Free energy of a sixteen-vertex model on the square lattice

Each edge of the infinite square lattice is empty (0) or carries a bond (1). A vertex has Boltzmann weight 2 with one bond; 3 with two bonds in line or four bonds; and is otherwise forbidden. Bound κ = lim Z^(1/N), where Z sums these weights on a rectangle of N vertices, with the outgoing edges free. The free energy per vertex is −kT ln κ.

Bounds are rounded outwards (lower ones down, upper ones up), and the gaps between them come from the printed numbers.

Let λₙ and μₙ be the growth factors of Z per row on an open strip and on a cylinder, with rows of n vertices. Building Z column by column instead uses a matrix S that is symmetric, because the weights are mirror symmetric. Rayleigh's principle for S, with half of a strip as trial vector, gives κ^(n−m) ≥ λₙ/λₘ for even m < n, and tr Sⁿ gives κⁿ ≤ μₙ for even n (Calkin–Wilf).

Each growth factor is the top eigenvalue of a transfer matrix T, in which a row stands for the n edges that lead to the next. Rows equivalent under spatial symmetry form one class. Entry (i, j) sums the weights of all rows of class j that can follow one of class i. Rows that are forbidden, or that nothing can follow, are left out.

With no vertices a row is one free edge, so λ₀ = 2.
Strip of 1, on 0, 1: T = [7 2; 2 6], so λ₁ = (13 + √17)/2 ≈ 8.5616.
Strip of 2, on 00, 01, 11: T = [29 8 4; 4 25 6; 4 12 18] has the characteristic factor x³ − 72x² + 1577x − 10370, so λ₂ ≈ 36.817.
Cylinder of 2, joined both ways round, on 00, 01, 11: T = [17 0 4; 0 13 6; 4 12 18] has the characteristic factor x³ − 48x² + 673x − 2546, so μ₂ ≈ 25.585.
Strip of 3, on 000, 001, 010, 011, 101, 111: T = [115 40 8 16 0 8; 20 87 8 20 12 12; 8 16 87 24 8 12; 8 20 12 75 12 18; 0 24 8 24 63 18; 8 24 12 36 18 54] maps (29, 19, 17, 15, 13, 16) to (4599, 3017, 2671, 2385, 2059, 2530), so 2671/17 ≤ λ₃ ≤ 2385/15. Numerically, λ₃ ≈ 158.50.
Cylinder of 3, on 000, 001, 011, 111: T = [63 24 0 8; 8 51 8 12; 0 8 51 18; 8 36 54 54] maps (16, 13, 14, 31) to (1568, 1275, 1376, 3026), so 3026/31 ≤ μ₃ ≤ 1376/14. Numerically, μ₃ ≈ 97.930.
Strip of 4, on 0000, 0001, 0010, 0011, 0101, 0110, 0111, 1001, 1011, 1111: T = [461 152 80 80 0 16 32 16 0 16; 76 361 40 60 24 16 40 60 24 24; 40 40 361 76 76 24 48 0 16 24; 40 60 76 277 24 24 60 0 60 36; 0 24 76 24 277 24 60 24 60 36; 16 32 48 48 48 261 72 16 48 36; 16 40 48 60 60 36 225 24 72 54; 16 120 0 0 48 16 48 261 72 36; 0 24 16 60 60 24 72 36 225 54; 16 48 48 72 72 36 108 36 108 162] maps (37, 24, 21, 19, 14, 16, 16, 16, 13, 18) to (25217, 16392, 14321, 12887, 9662, 10808, 11008, 10928, 8901, 12328), so 10808/16 ≤ λ₄ ≤ 9662/14. Numerically, λ₄ ≈ 682.75.
Cylinder of 4, on 0000, 0001, 0011, 0101, 0111, 1111: T = [257 96 64 0 0 16; 24 221 48 24 16 24; 16 48 169 0 48 36; 0 48 0 169 48 36; 0 16 48 24 189 54; 16 96 144 72 216 162] maps (30, 21, 19, 17, 21, 48) to (11710, 8169, 7435, 6617, 8217, 18768), so 8169/21 ≤ μ₄ ≤ 7435/19. Numerically, μ₄ ≈ 390.53.

Each eigenvalue lies between a Rayleigh quotient and the largest ratio (Tv)ᵢ/vᵢ of a positive vector (Collatz–Wielandt), and what follows uses those enclosures unrounded, or the exact values. The table skips some odd n, takes the best m, and gives the least gap so far in ln κ over the estimated entropy, Δ ≈ 0.57 per vertex.
n | m | κ ≥ | κ ≤ | gap/Δ | time
1 | 0 | 4.2807 | – | – | <0.01 s
2 | 0 | 4.2904 | 5.0582 | 29% | <0.01 s
3 | 2 | 4.3051 | – | 28% | <0.01 s
4 | 2 | 4.3063 | 4.4455 | 5.6% | <0.01 s
5 | 4 | 4.3091 | – | 5.5% | <0.01 s
6 | 4 | 4.3096 | 4.3450 | 1.4% | <0.01 s
8 | 6 | 4.3112 | 4.3222 | 0.45% | <0.01 s
10 | 8 | 4.3120 | 4.3160 | 0.16% | <0.01 s
12 | 10 | 4.3124 | 4.3141 | 0.069% | 0.02 s
14 | 12 | 4.31270 | 4.31336 | 0.027% | 0.1 s
16 | 14 | 4.31282 | 4.31311 | 0.012% | 0.7 s

Altogether 1.461591 ≤ ln κ ≤ 1.461660. With all weights raised to the powers 1 ∓ 0.02, μ₁₆ gives κ ≤ 4.23743 and κ ≤ 4.39027. As ln κ is convex in that power, chords to κ ≥ 4.31282 bound its slope, the mean log weight per vertex: 0.8817 ≤ ⟨ln w⟩ ≤ 0.8900. So the entropy has 0.5715 ≤ ln κ − ⟨ln w⟩ ≤ 0.5800.